Which operators carry a lower bound: one N–S σ bond and two lone pairs of the molecule CN(S)OCF

The molecule C₂H₆FNOS (SMILES CN(S)OCF, with its heavy atoms numbered from the left). Bond lengths in Å: N–S 1.70. We keep 6 electrons in 4 localized RHF/6-31G orbitals, and freeze the other 52. Filled in the mean field: 1 = σ(N–S), 2 = sp(N), 3 = p(S). Empty: 4 = σ*(N–S).

Let a_p and b_p remove an up and a down electron from orbital p, and E_pq = a_p†a_q + b_p†b_q. Then H = Σ h_pq E_pq + ½ Σ (pq|rs) (E_pq E_rs − δ_qr E_ps) is defined by these rounded integrals, with h_pq = h_qp and (pq|rs) = (qp|rs) = (rs|pq). Any others are set to zero. That can drop small repulsion integrals, apart from their mean field, which we add to h. With that and the rounding, this H is only a model of the active space. Energies are in millihartree.
h11 = −3267, h22 = −2814, h33 = −2152, h44 = −2324, h12 = −187, h13 = −6, h14 = −276, h23 = 5, h24 = −84
(11|11) = 670, (11|22) = 513, (11|33) = 380, (11|44) = 557, (22|22) = 751, (22|33) = 263, (22|44) = 460, (33|33) = 472, (33|44) = 387, (44|44) = 518
(12|12) = 38, (13|13) = 19, (14|14) = 146, (24|24) = 26, (34|34) = 21
(11|12) = 19, (11|13) = 3, (11|14) = 101, (11|23) = −2, (11|24) = 26, (22|12) = 43, (22|14) = 157, (22|24) = 14, (33|12) = 3, (33|14) = −66, (33|24) = 15, (44|12) = 15, (44|14) = 61, (44|24) = 19
(12|14) = 11, (12|24) = 26, (13|34) = −18

E₀ is the lowest energy of this finite-basis H for 6 electrons with total spin 0. ⟨H⟩ is linear in the moments γ_pq = ⟨E_pq⟩ and Γ(pq|rs) = ⟨E_pq E_rs⟩ − δ_qr γ_ps, the spin-free one- and two-electron reduced density matrices (RDMs). As H is real, we can take the state to be real, with γ_pq = γ_qp and Γ(pq|rs) = Γ(rs|pq) = Γ(qp|sr). Minimizing ⟨H⟩ over all values of the moments that meet a chosen set of necessary conditions is a semidefinite program, and gives a lower bound (the variational 2-RDM method, or bootstrap).

Our operators are the excitations E_pq, the triplet excitations M_pq = √6 b_p†a_q, the singlet pairs S_pq = b_q a_p + b_p a_q, the triplet pairs T_pq = √6 a_q a_p, the hole pairs S† and T†, and c_p = √2 a_p and c†. The square roots only clear fractions. Averaging a state over all directions of its spin leaves γ and Γ unchanged, so we always do so, for trial states too. Then γ and Γ determine the averages of our operators' products. Normal ordering gives
⟨E_pq†E_rs⟩ = δ_pr γ_qs + Γ(qp|rs)
⟨S_pq†S_rs⟩ = Γ(pr|qs) + Γ(ps|qr)
⟨T_pq†T_rs⟩ = Γ(pr|qs) − Γ(ps|qr)
For holes, add 2δ_pq w_rs + 2δ_rs w_pq − δ_ps w_rq − δ_rq w_ps to each Γ(pq|rs), where w = δ − γ.

The N-representability conditions that we impose are:
- Sum rules, two for the number of electrons and one for the total spin: R = Σ γ_pp − 6, R_pq = Σ_r Γ(pq|rr) − 5γ_pq and V_pq = Σ_r Γ(pr|rq) + γ_pq are zero.
- Box bounds: 0 ≤ γ_pp ≤ 2, 0 ≤ Γ(pp|qq) ≤ 4, and any other γ is within ±1 and Γ within ±2.
- ⟨A†A⟩ ≥ 0 for each single operator A above.
- The square O†O has ⟨O†O⟩ ≥ 0 for every real combination O of the operators in a chosen basis, so that their moment matrix ⟨A†B⟩ is positive semidefinite. It has a block for each type of operator, and the constant 1 counts as type E. Complete blocks give the P (S, T), Q (S†, T†) and G (E, M) conditions. With only two holes, Q alone would already be exact.

This H is small enough to diagonalize, so we do that first. To make a trial state, we take the main kets of the exact lowest state, and optimize and round their amplitudes. This trial state, which we don't normalize, gives an upper bound. In its kets, pq creates the singlet pair a_p†b_q† + a_q†b_p†, and pp creates a_p†b_p†.
ψ = 100|11 22 33⟩ − 9|22 33 44⟩ − 2|11 22 44⟩ − 2|11 33 44⟩ − |12 33 44⟩
Its energy is U ≈ −10077.538, and its correlation energy, counted from its first ket, is 14.5. The orbitals hold 1.98, 2.00, 2.00 and 0.02 electrons. By the gap we mean U minus the lower bound, and by a gain or loss a rise or fall of the lower bound. We also use E₀ to judge our progress and decide when to stop.

We start with all 73 operators in the basis. The bound is then −10077.573, and the gap is 0.035. Adding the T1 and T2 conditions as well, ⟨O†O + OO†⟩ ≥ 0 for every cubic O, would leave 0.035. The question is which of our operators the bound needs, if we let the gap grow to a limit of about 1.7. Choices are made before rounding, and ties or very near ties are broken arbitrarily. Gains, losses and computed bounds follow from the rounded gaps, so a very small gain or loss shows as zero. Moments, matrix entries, weights and other diagnostics are each rounded from unrounded values, so they can disagree in the last digits, or show as zero when small. Numbers are computed in floating point unless they are called proved. Proved bounds are rounded outwards, and the windows between them come from the printed numbers, as do percentages. By the minimizer we mean the optimal moments, taken near their analytic centre if they aren't unique.

Leaving aside the smallest blocks:
block | operators | gap without it | gap with no other block
E | 17 | 0.035 | 13.89
M | 16 | 0.035 | 52.9
S | 10 | 0.035 | 1163
S† | 10 | 1.178 | 772
T | 6 | 0.035 | 2368
T† | 6 | 0.035 | 2394

The dual solution is a certificate: it writes ⟨H⟩ as the bound plus nonnegative terms, such as weighted squares. A term's slack is its value in ψ, so the slacks add up to the gap and show where the bound, or ψ, falls short. In a tight certificate, an operator's square can therefore have a large weight only if the operator nearly annihilates ψ. A certificate's split into squares isn't unique, so squares that we quote in different places can come from different splits.

These are some of the certificate's main squares:
weight | operator | slack
259 | S11† + 0.1 S14† + 0.09 S44† + 0.08 S12† + … | 0.008
247 | S12† + 0.21 S24† + 0.14 S22† + … | 0.0001
150 | S22† + 0.15 S33† − 0.07 S24† + … | 0.002
97 | E14 + 0.11 E24 + 0.09 E41 + … | 0.005
55 | M14 − 0.16 M22 + 0.12 M24 − 0.12 M44 + … | 0.004
28 | M24 − 0.11 M21 + 0.04 M22 + … | 0.0005
24 | M34 + 0.15 M31 + 0.03 M13 − 0.03 M32 + … | 0.0003
To see why S11† and S44† go together, note that S11†|22 33 44⟩ = S44†|11 22 33⟩. These kets have amplitudes −9 and 100 in ψ, so they cancel in S11† + 0.09 S44†. Its square averages to 0 in ψ, against 0.032 for S11† alone.
Since S12† puts an electron into the nearly full sp(N), it nearly annihilates ψ, and its square averages to only 0.0004 there.
Since S22† puts an electron into the nearly full sp(N), it nearly annihilates ψ, and its square averages to only 0.0016 there.

Losses from leaving out sum rules instead: the R_pp → 0.000; the other R_pq → 0.000; the spin rules → 0.000; all but R → 0.003.

We first remove the whole of blocks M, S, T, T†, c and c†, which leaves a gap of 0.035. We then try removing each operator in turn, and drop the constant, E23, E32, E33 and E44, which add little. That leaves a gap of 0.036. From here we remove one operator at a time. Removing an operator is like adding an infinite ε to its diagonal entry in the moment matrix. As ε grows, the bound falls at the rate Z, the operator's diagonal entry in the certificate's Gram matrix. But Z shrinks as other operators take over, at first over the range r = −Z/(dZ/dε). So Zr is a rough guide to the loss. It is usually too low, and far too low if the others can't take over fully. One extra solve gives Z and r for every operator, from the interior-point solver's Hessian on the central path at a barrier weight of gap/200. The first time, we try every removal by solving again. After that we try the four with the least Zr, five at random, and those that lost least when last tried. We take the one that loses least, and the tables show it with a random sample of the others that we tried.

With 22 operators left, the gap is 0.036. We try 22 removals, and show 7.
operator | Z | r | Zr | loss
E11 | 2.0 | 0.0054 | 0.011 | 0.020
E12 | 9.2 | 0.0017 | 0.016 | 0.058
E14 | 124 | 0.000031 | 0.004 | 46.9
E24 | 75 | 0.00015 | 0.011 | 39.4
E31 | 105 | 0.00014 | 0.015 | 0.415
E42 | 0.050 | 0.22 | 0.011 | 0.046
S33† | 133 | 0.0034 | 0.45 | 1.456
We remove E11, which counts the electrons in σ(N–S). That makes S11† matter more: its loss rises from 37.9 to 89.8.

Next we remove E22, which leaves a gap of 0.056.

With 20 operators left, the gap is 0.056. We try 10 removals, and show 7.
operator | Z | r | Zr | loss
E12 | 2.4 | 0.010 | 0.024 | 0.049
E13 | 6.1 | 0.0052 | 0.032 | 0.062
E34 | 79 | 0.00084 | 0.066 | 36.6
E41 | 0.092 | 0.022 | 0.002 | 0.253
E42 | 0.082 | 1.2 | 0.10 | 0.124
E43 | 0.039 | 0.77 | 0.030 | 0.053
S23† | 111 | 0.000056 | 0.006 | 141.4
We remove E12, which moves an electron from sp(N) to σ(N–S).
The new minimizer has γ24 = 0.004 (0.000 in ψ; coefficient −168 in ⟨H⟩, counting every term with this moment) and Γ(14|41) = −0.0032 (−0.0018 in ψ; coefficient 146 in ⟨H⟩). For A = E14, B = E12 and C = E41,
⟨A†A⟩ = γ44 + Γ(14|41) = 0.0176
⟨A†B⟩ = γ24 + Γ(12|41) = 0.0059, ⟨B†B⟩ = γ22 + Γ(12|21) = 0.018
⟨A†C⟩ = Γ(14|14) = −0.1842, ⟨B†C⟩ = Γ(12|14) = 0.000, ⟨C†C⟩ = γ11 + Γ(14|41) = 1.98
So O = A − 0.3B + 0.1C has ⟨O†O⟩ = −0.0014, against 0.0019 in ψ.

With 19 operators left, the gap is 0.105. We try 10 removals, and show 8.
operator | Z | r | Zr | loss
E14 | 56 | 0.00043 | 0.024 | 46.9
E31 | 123 | 0.0018 | 0.22 | 50.5
E41 | 0.54 | 0.053 | 0.029 | 0.248
E42 | 0.11 | 1.4 | 0.15 | 0.253
E43 | 0.039 | 1.1 | 0.043 | 0.076
S12† | 448 | 0.015 | 6.7 | 454
S14† | 387 | 0.0020 | 0.77 | 317
S23† | 122 | 0.00028 | 0.034 | 148.1
We remove E43, which moves an electron from p(S) to σ*(N–S). That makes E31 matter more: its loss rises from 50.5 to 184.0.
The new minimizer has γ14 = −0.009 (0.000 in ψ; coefficient −552 in ⟨H⟩). For A = E31, B = E34, C = E13 and D = E43,
⟨A†A⟩ = γ11 + Γ(13|31) = 0.00179
⟨A†B⟩ = γ14 + Γ(13|34) = −0.00122, ⟨B†B⟩ = γ44 + Γ(34|43) = 0.00214
⟨A†C⟩ = Γ(13|13) = 0.0045, ⟨B†C⟩ = Γ(13|43) = −0.0002, ⟨C†C⟩ = γ33 + Γ(13|31) = 0.018
⟨A†D⟩ = Γ(13|43) = 0.000, ⟨B†D⟩ = Γ(34|34) = −0.049, ⟨C†D⟩ = Γ(13|34) = 0.008, ⟨D†D⟩ = γ33 + Γ(34|43) = 1.98
So O = A + 0.9B − 0.2C + 0.02D has ⟨O†O⟩ = −0.00072, against 0.000024 in ψ.

With 18 operators left, the gap is 0.181. We try 10 removals, and show 7.
operator | Z | r | Zr | loss
E13 | 10 | 0.013 | 0.13 | 0.200
E14 | 60 | 0.00057 | 0.034 | 46.8
E21 | 58 | 0.0082 | 0.48 | 236.7
E41 | 0.58 | 0.070 | 0.041 | 0.264
S11† | 360 | 0.014 | 5.0 | 356
S23† | 110 | 0.00035 | 0.039 | 148.5
S33† | 118 | 0.033 | 3.9 | 45.9
We remove E13, which moves an electron from p(S) to σ(N–S).
The new minimizer has γ34 = −0.005 (0.000 in ψ; coefficient 0 in ⟨H⟩) and Γ(14|41) = −0.0046 (−0.0018 in ψ; coefficient 146 in ⟨H⟩). For A = E14, B = E13 and C = E41,
⟨A†A⟩ = γ44 + Γ(14|41) = 0.0176
⟨A†B⟩ = γ34 + Γ(13|41) = −0.0070, ⟨B†B⟩ = γ33 + Γ(13|31) = 0.018
⟨A†C⟩ = Γ(14|14) = −0.184, ⟨B†C⟩ = Γ(13|14) = −0.001, ⟨C†C⟩ = γ11 + Γ(14|41) = 1.98
So O = A + 0.4B + 0.1C has ⟨O†O⟩ = −0.0022, against 0.0030 in ψ.

With 17 operators left, the gap is 0.381. We try 9 removals, and show 7.
operator | Z | r | Zr | loss
E14 | 88 | 0.00059 | 0.052 | 46.8
E41 | 0.83 | 0.070 | 0.058 | 0.294
E42 | 0.12 | 1.4 | 0.17 | 0.295
S12† | 413 | 0.010 | 4.1 | 585
S13† | 332 | 0.0013 | 0.43 | 454
S24† | 45 | 0.022 | 1.0 | 454
S44† | 3.3 | 1.1 | 3.6 | 65.0
We remove E41, which moves an electron from σ(N–S) to σ*(N–S). That makes S44† matter more: its loss rises from 65.0 to 325.
The new minimizer has Γ(14|42) = 0.0037 (−0.002 in ψ; coefficient 0 in ⟨H⟩), Γ(14|41) = −0.007 (−0.002 in ψ; coefficient 146 in ⟨H⟩), Γ(14|24) = 0.039 (0.020 in ψ; coefficient 0 in ⟨H⟩), γ11 = 1.98, γ44 = 0.0251, Γ(14|14) = −0.186 and Γ(24|42) = −0.021. For O = E14 − 0.9 E24 + 0.1 E41,
⟨O†O⟩ = [γ44 + Γ(14|41)] + 0.81[γ44 + Γ(24|42)] + 0.01[γ11 + Γ(14|41)] − 1.8Γ(14|42) + 0.2Γ(14|14) − 0.18Γ(14|24) = 0.0181 + 0.0033 + 0.0197 − 0.0067 − 0.0372 − 0.0070 = −0.0098, against 0.0016 in ψ.

With 16 operators left, the gap is 0.675. We try 9 removals, and show 6.
operator | Z | r | Zr | loss
E14 | 1.7 | 0.067 | 0.11 | 47.6
E24 | 106 | 0.012 | 1.3 | 283.6
E31 | 111 | 0.0089 | 1.0 | 183.5
E42 | 0.10 | 1.2 | 0.12 | 0.213
S22† | 200 | 0.16 | 32 | 302
S24† | 76 | 0.017 | 1.3 | 454
We remove E42, which moves an electron from sp(N) to σ*(N–S).
The new minimizer has Γ(13|24) = −0.004 (0.000 in ψ; coefficient 0 in ⟨H⟩) and Γ(24|42) = −0.022 (−0.017 in ψ; coefficient 26 in ⟨H⟩). For A = E24, B = E31 and C = E42,
⟨A†A⟩ = γ44 + Γ(24|42) = 0.0045
⟨A†B⟩ = Γ(13|24) = −0.0043, ⟨B†B⟩ = γ11 + Γ(13|31) = 0.0043
⟨A†C⟩ = Γ(24|24) = −0.067, ⟨B†C⟩ = Γ(13|42) = 0.000, ⟨C†C⟩ = γ22 + Γ(24|42) = 1.97
So O = A + 0.8B + 0.03C has ⟨O†O⟩ = −0.0019, against 0.00090 in ψ.

Every removal that we try now would take the gap past our limit, so we stop. A check of all the removals shows that the cheapest, of E14, would raise it to 48.5. We end with these 15 operators, for which the bound is −10078.426 and the gap is 0.888:
Complete blocks: S†
Block E: E14, E21, E24, E31, E34

Losses don't add. Two operators that can stand in for each other lose more together than the sum, and two that need each other lose less. We try a random 40 of the 90 pairs that share an orbital or a block. These are the three that lose most relative to the sum, the two that lose least, and three more at random:
A | B | without A | without B | without both
E14 | E21 | 47.6 | 236.2 | 283.4
E21 | E24 | 236.2 | 283.4 | 291.2
E21 | E31 | 236.2 | 183.4 | 715
E24 | E31 | 283.4 | 183.4 | 771
E31 | S13† | 183.4 | 454 | 478
E31 | S33† | 183.4 | 155.3 | 341
E34 | S34† | 183.4 | 328 | 347
S34† | S44† | 328 | 374 | 913

For comparison, a greedy search upwards from an empty basis picks these, with the gap after each: M13 and M43 → 1881; M11, M14, M21 and M24 → 1337; M41 → 1012; M22 → 754; M12 → 425; M34 → 308; M31 → 184.1; M42 → 102.0; M33 → 62.1; T12† and T24† → 7.77.

For a proof in whole numbers, we take the conditions that we chose, and leave out operators or split blocks wherever that loses little. We then search for whole numbers near their sum-of-squares certificate for 40⟨H⟩, by lattice reduction and simulated annealing, having found nothing good enough for 10⟨H⟩ or 20⟨H⟩. Each Gram matrix Z below is given by its lower triangle. It is positive semidefinite, since in Gaussian elimination every pivot is positive, and so Σ Z_AB ⟨A†B⟩ ≥ 0.

E31: 4691
E24: 0 3702
E34: 3926 102 3326
E21: 182 −3234 0 2995
E14: 0 −480 0 408 72
Pivots: 4691, 3702, 37, 56, 2.9

S12†: 19502
S14†: 340 18097
S11†: 2400 820 15798
S13†: −293 0 120 15044
S22†: 2880 520 380 0 8398
S23†: 60 0 0 2080 −162 6477
S33†: 0 −360 190 60 0 −162 5044
S24†: 4077 2560 16 0 −120 0 0 3732
S34†: 0 60 0 −4843 0 −100 0 −213 1795
S44†: 0 20 1460 0 260 0 210 −20 0 155
Pivots: 19502, 18091, 15469, 15038, 7960, 6185, 5029, 2436, 167, 0.28

Single squares, with |O|² = O†O: 6588|T24†|² + 6465|T12†|²
Sum rules: −12972 R − 4672 R11 − 3920 R12 − 120 R13 + 4406 R14 − 775 R22 + 426 R23 + 1400 R24 + 4828 R33 + 8855 R44 − 13524 V11 − 4160 V12 − 120 V13 + 394 V14 − 1001 V22 + 222 V23 + 200 V24 − 5476 V33 + 1195 V44
Subtract the averages of all these from 40⟨H⟩. For example, these coefficients of 40⟨H⟩ split as follows:
γ12: −14960 = −30400 (S†) + 15440 (sum rules)
Γ(12|21): 1520 = 2995 (E) + 19502 (S†) − 6465 (single squares) − 14525 (sum rules) + 13 (remainder)
Γ(13|31): 760 = 4691 (E) + 15044 (S†) − 19000 (sum rules) + 25 (remainder)
Γ(14|14): 5840 = 5840 (S†)
Γ(14|41): 5840 = 72 (E) + 18097 (S†) − 12329 (sum rules)
Γ(24|24): 1040 = 1040 (S†)
Γ(24|42): 1040 = 3702 (E) + 3732 (S†) − 6588 (single squares) + 194 (sum rules)
Γ(34|34): 840 = 840 (S†)
Γ(34|43): 840 = 3326 (E) + 1795 (S†) − 4281 (sum rules)
The remainder is −403024 + 13Γ(12|21) + 25Γ(13|31) − 10Γ(22|33) + 2Γ(33|44), which by the box bounds is at least −403140.
So E₀ ≥ −403140/40. The computed bound was −10078.426, so this shorter proof gives up 0.074.

With the trial state, we have proved −10078.500 ≤ E₀ ≤ −10077.537, a window of 0.963, or 6.6% of ψ's correlation energy. Our earlier diagonalization gave E₀ ≈ −10077.572, so the lower bound is off by 0.928 and the upper by 0.035.